Local energies for the Bose–Hubbard model on a wheel with six spokes

The bonds ⟨ij⟩ are 1–2, 1–6, 1–7, 2–3, 2–7, 3–4, 3–7, 4–5, 4–7, 5–6, 5–7, 6–7. N bosons have H = −Σ t(bᵢ†bⱼ + bⱼ†bᵢ) + Σ U nᵢ(nᵢ − 1)/2. Enclose the lowest eigenvalue E₀ for
  (a) N = 2; t = 3; U = 4
  (b) N = 2; t = 1; U = 4

Bounds are rounded outwards (lower ones down, upper ones up). Percentages come from the rounded numbers as printed.

(a) Use the symmetric wavefunction ψ of the N positions, labelled by the sites' occupations. A hop from a site with n bosons then carries a factor n. No off-diagonal element is positive, so by Perron–Frobenius some ground state is nonnegative and has every symmetry. Up to the site permutations (1 2 3 4 5 6) and (1 3)(4 6), the amplitudes (with their weights) are ψ₁ on 2000000 (6), ψ₂ on 1100000 (12), ψ₃ on 1010000 (12), ψ₄ on 1001000 (6), ψ₅ on 1000001 (12), ψ₆ on 0000002 (1). The weight w counts the configurations that share an amplitude, times N!/Π nᵢ!. H is symmetric for the squared norm Σ wψ², and ⟨H⟩ = Σ wψ(Hψ)/Σ wψ². On the amplitudes, H acts as
  (Hψ)₁ = 4ψ₁ − 12ψ₂ − 6ψ₅
  (Hψ)₂ = −6ψ₁ − 6ψ₃ − 6ψ₅
  (Hψ)₃ = −6ψ₂ − 6ψ₄ − 6ψ₅
  (Hψ)₄ = −12ψ₃ − 6ψ₅
  (Hψ)₅ = −3ψ₁ − 6ψ₂ − 6ψ₃ − 3ψ₄ − 6ψ₅ − 3ψ₆
  (Hψ)₆ = −36ψ₅ + 4ψ₆
The row sums are −14, −18, −18, −18, −27, −32, so E₀ ≥ −32 (Gershgorin).

For any positive ψ, the lowest level is a weighted average of the entry-by-entry ratios Hψ/ψ, as the overlap of ψ with that nonnegative ground state shows. So the least ratio is a lower bound (Barta), while ⟨H⟩ is an upper bound. ψ = (2, 2, 2, 2, 3, 4) gives Hψ = (−34, −42, −42, −42, −66, −92), with ratios −17, −21, −21, −21, −22, −23. The least gives E₀ ≥ −23, and ⟨H⟩ = (−408 − 1008 − 1008 − 504 − 2376 − 368)/(24 + 48 + 48 + 24 + 108 + 16) = −1418/67 ≤ −21.1641.

ψ = (6, 7, 7, 7, 11, 16) gives Hψ = (−126, −144, −150, −150, −237, −332), with ratios of about −21, −20.57, −21.43, −21.43, −21.55, −20.75. The least gives E₀ ≥ −237/11 ≥ −21.5455, and ⟨H⟩ = (−4536 − 12096 − 12600 − 6300 − 31284 − 5312)/(216 + 588 + 588 + 294 + 1452 + 256) ≤ −21.2516.

ψ = (31, 36, 38, 38, 59, 84) gives Hψ = (−662, −768, −798, −810, −1257, −1788), with ratios of about −21.35, −21.33, −21, −21.32, −21.31, −21.29. The least gives E₀ ≥ −662/31 ≥ −21.3549, and ⟨H⟩ = (−123132 − 331776 − 363888 − 184680 − 889956 − 150192)/(5766 + 15552 + 17328 + 8664 + 41772 + 7056) ≤ −21.2571.

Hence −21.3549 ≤ E₀ ≤ −21.2571, a gap of 0.46% of the trial energy's depth below the best unsymmetrized configuration (at 0). Numerically (uncertified) E₀ ≈ −21.2578, so the lower bound has over 99% of the slack.

(b) Now
  (Hψ)₁ = 4ψ₁ − 4ψ₂ − 2ψ₅
  (Hψ)₂ = −2ψ₁ − 2ψ₃ − 2ψ₅
  (Hψ)₃ = −2ψ₂ − 2ψ₄ − 2ψ₅
  (Hψ)₄ = −4ψ₃ − 2ψ₅
  (Hψ)₅ = −ψ₁ − 2ψ₂ − 2ψ₃ − ψ₄ − 2ψ₅ − ψ₆
  (Hψ)₆ = −12ψ₅ + 4ψ₆
The row sums are −2, −6, −6, −6, −9, −8, so E₀ ≥ −9.

ψ = (2, 2, 2, 2, 3, 4) gives Hψ = (−6, −14, −14, −14, −22, −20), with ratios of about −3, −7, −7, −7, −7.33, −5. The least gives E₀ ≥ −22/3 ≥ −7.3334, and ⟨H⟩ = (−72 − 336 − 336 − 168 − 792 − 80)/(24 + 48 + 48 + 24 + 108 + 16) = −446/67 ≤ −6.6567.

ψ = (7, 10, 11, 11, 16, 18) gives Hψ = (−44, −68, −74, −76, −110, −120), with ratios of about −6.29, −6.8, −6.73, −6.91, −6.875, −6.67. The least gives E₀ ≥ −76/11 ≥ −6.9091, and ⟨H⟩ = (−1848 − 8160 − 9768 − 5016 − 21120 − 2160)/(294 + 1200 + 1452 + 726 + 3072 + 324) = −4006/589 ≤ −6.8013.

ψ = (27, 40, 44, 45, 65, 73) gives Hψ = (−182, −272, −300, −306, −443, −488), with ratios of about −6.74, −6.8, −6.82, −6.8, −6.82, −6.68. The least gives E₀ ≥ −75/11 ≥ −6.8182, and ⟨H⟩ = (−29484 − 130560 − 158400 − 82620 − 345540 − 35624)/(4374 + 19200 + 23232 + 12150 + 50700 + 5329) ≤ −6.8028.

Hence −6.8182 ≤ E₀ ≤ −6.8028, a gap of 0.23% of the trial energy's depth below the best unsymmetrized configuration (at 0). Numerically E₀ ≈ −6.8030, so the lower bound has 99% of the slack.